Ground-state bootstrap of three planar rotors with chiral coupling

The angles φⱼ have period 2π, and nⱼ = −i ∂/∂φⱼ has no cut-off. H = n₁² + n₂² + n₃² + V, with
  V = −4 cos 2φ₁ + 4 sin(φ₁ − φ₃) − 4 cos 2φ₂ + 4 sin(φ₂ − φ₃) − 4 cos 2φ₃.
Bound the ground energy E₀ on both sides.

Bounds are rounded outwards (lower ones down, upper ones up). Gaps and growth factors come from the printed numbers.

The ground state is invariant under (φ₁, φ₂, φ₃) → (−φ₁, −φ₂, −φ₃ + π), (φ₁, φ₂, φ₃) → (φ₁ + π, φ₂ + π, φ₃ + π) and (φ₁, φ₂) → (φ₂, φ₁). For an angle θ, write i[H, θ] = 2κm with [θ, m] = i, and V′ = i[m, V]. The stationarity of m sin tθ is the recursion 2κt⟨m cos tθ m⟩ = ⟨V′ sin tθ⟩ − ½κt³⟨cos tθ⟩. For instance, at t = 1:
  θ = 2φ₁: κ = 4, m = 0.5n₁, V′ = 4 sin 2φ₁ + 2 cos(φ₁ − φ₃)
    ⟨m cos θ m⟩ = 0.25 − 0.25⟨cos 2φ₁⟩ + 0.125⟨sin(φ₁ + φ₃)⟩ − 0.25⟨cos 4φ₁⟩ + 0.125⟨sin(3φ₁ − φ₃)⟩
  θ = φ₁ − φ₃: κ = 2, m = 0.5n₁ − 0.5n₃, V′ = 4 sin 2φ₁ + 4 cos(φ₁ − φ₃) + 2 cos(φ₂ − φ₃) − 4 sin 2φ₃
    ⟨m cos θ m⟩ = ⟨cos(φ₁ + φ₃)⟩ − 0.25⟨cos(φ₁ − φ₃)⟩ + 0.25⟨sin(φ₁ − φ₂)⟩ − 0.5⟨cos(3φ₁ − φ₃)⟩ + 0.5⟨sin(2φ₁ − 2φ₃)⟩ + 0.25⟨sin(φ₁ + φ₂ − 2φ₃)⟩ − 0.5⟨cos(φ₁ − 3φ₃)⟩
  θ = 2φ₃: κ = 4, m = 0.5n₃, V′ = −2 cos(φ₁ − φ₃) − 2 cos(φ₂ − φ₃) + 4 sin 2φ₃
    ⟨m cos θ m⟩ = 0.25 − 0.125⟨sin(φ₁ + φ₃)⟩ − 0.125⟨sin(φ₂ + φ₃)⟩ − 0.25⟨cos 2φ₃⟩ + 0.125⟨sin(φ₁ − 3φ₃)⟩ + 0.125⟨sin(φ₂ − 3φ₃)⟩ − 0.25⟨cos 4φ₃⟩

For a real periodic F, H is the local energy ε = (H exp F)/exp F plus a positive form in the operators ∂ⱼ − ∂ⱼF. Take
  F = 0.5 cos 2φ₁ − 0.6 sin(φ₁ − φ₃) + 0.5 cos 2φ₂ − 0.6 sin(φ₂ − φ₃) + 0.4 cos 2φ₃
  ∂₁F = −sin 2φ₁ − 0.6 cos(φ₁ − φ₃)
  ∂₂F = −sin 2φ₂ − 0.6 cos(φ₂ − φ₃)
  ∂₃F = 0.6 cos(φ₁ − φ₃) + 0.6 cos(φ₂ − φ₃) − 0.8 sin 2φ₃
  ε = −2.04 − 2 cos 2φ₁ − 0.12 sin(φ₁ + φ₃) + 2.8 sin(φ₁ − φ₃) − 0.36 cos(φ₁ − φ₂) − 2 cos 2φ₂ − 0.12 sin(φ₂ + φ₃) + 2.8 sin(φ₂ − φ₃) − 2.4 cos 2φ₃ + 0.5 cos 4φ₁ − 0.6 sin(3φ₁ − φ₃) − 0.36 cos(2φ₁ − 2φ₃) − 0.36 cos(φ₁ + φ₂ − 2φ₃) − 0.48 sin(φ₁ − 3φ₃) + 0.5 cos 4φ₂ − 0.6 sin(3φ₂ − φ₃) − 0.36 cos(2φ₂ − 2φ₃) − 0.48 sin(φ₂ − 3φ₃) + 0.32 cos 4φ₃
A sum of squares proves ε ≥ −8.8, so E₀ ≥ −8.8.

At level L, an operator O combines products of up to L of V's exponentials, and of up to L − 1 with one nⱼ. Every state has ⟨O†O⟩ ≥ 0, and the ground state is stationary and has ⟨O†[H, O]⟩ ≥ 0 too. The least and greatest ⟨H⟩ that they allow bound E₀, by exactly checked semidefinite duals. The gap is from the lower bound to the best trial energy, relative to the zero-point energy, E₀ − min V ≈ 7.33.

L | operators | lower, from ⟨O†O⟩ alone | lower | upper | gap | seconds
1 | 14 | −8.56 | −8.22 | none | 0.12 | 0.1
2 | 86 | −7.458 | −7.411 | −3.78 | 0.0055 | 6

Trial states give E₀ ≤ −7.01 (a product state) and E₀ ≤ −7.371 (all |nⱼ| ≤ 9). With constraints left out at level 2:

restriction | lower | distance from the best trial energy grows by
only multiples of one term's angle | −7.50 | ×3.2
⟨O†[H, O]⟩ ≥ 0 only at level 1, stationarity kept | −7.449 | ×2.0
no product of two exponentials | −7.57 | ×5.0
no new operator uses 2φ₁ or 2φ₂ | −7.63 | ×6.5
no new operator uses 2φ₃ | −7.464 | ×2.3

The constraints bound other means too. The last two columns are uncertified.

mean of | certified at level 2, with ⟨H⟩ ≤ the trial energy | an optimum of ⟨O†O⟩ ≥ 0 at level 1 | product state
sin(φ₁ − φ₃) | [−0.637, −0.600] | −0.61 | −0.57
cos 2φ₁ | [0.569, 0.624] | 0.61 | 0.61
cos 2φ₃ | [0.09, 0.22] | 0.29 | 0.22
n₁² | [1.07, 1.23] | 0.83 | 1.20
n₁n₂ | [−0.062, 0.013] | −0.022 | 0 within 10⁻⁴
n₃² | [0.60, 0.79] | 0.67 | 0.91

Second-order perturbation theory gives −14.00, which is provably too low. The harmonic approximation min V + ½Σω, with min V ≈ −14.697 and ω ≈ 4.95, 5.86, 6.26, gives −6.162, which is provably too high.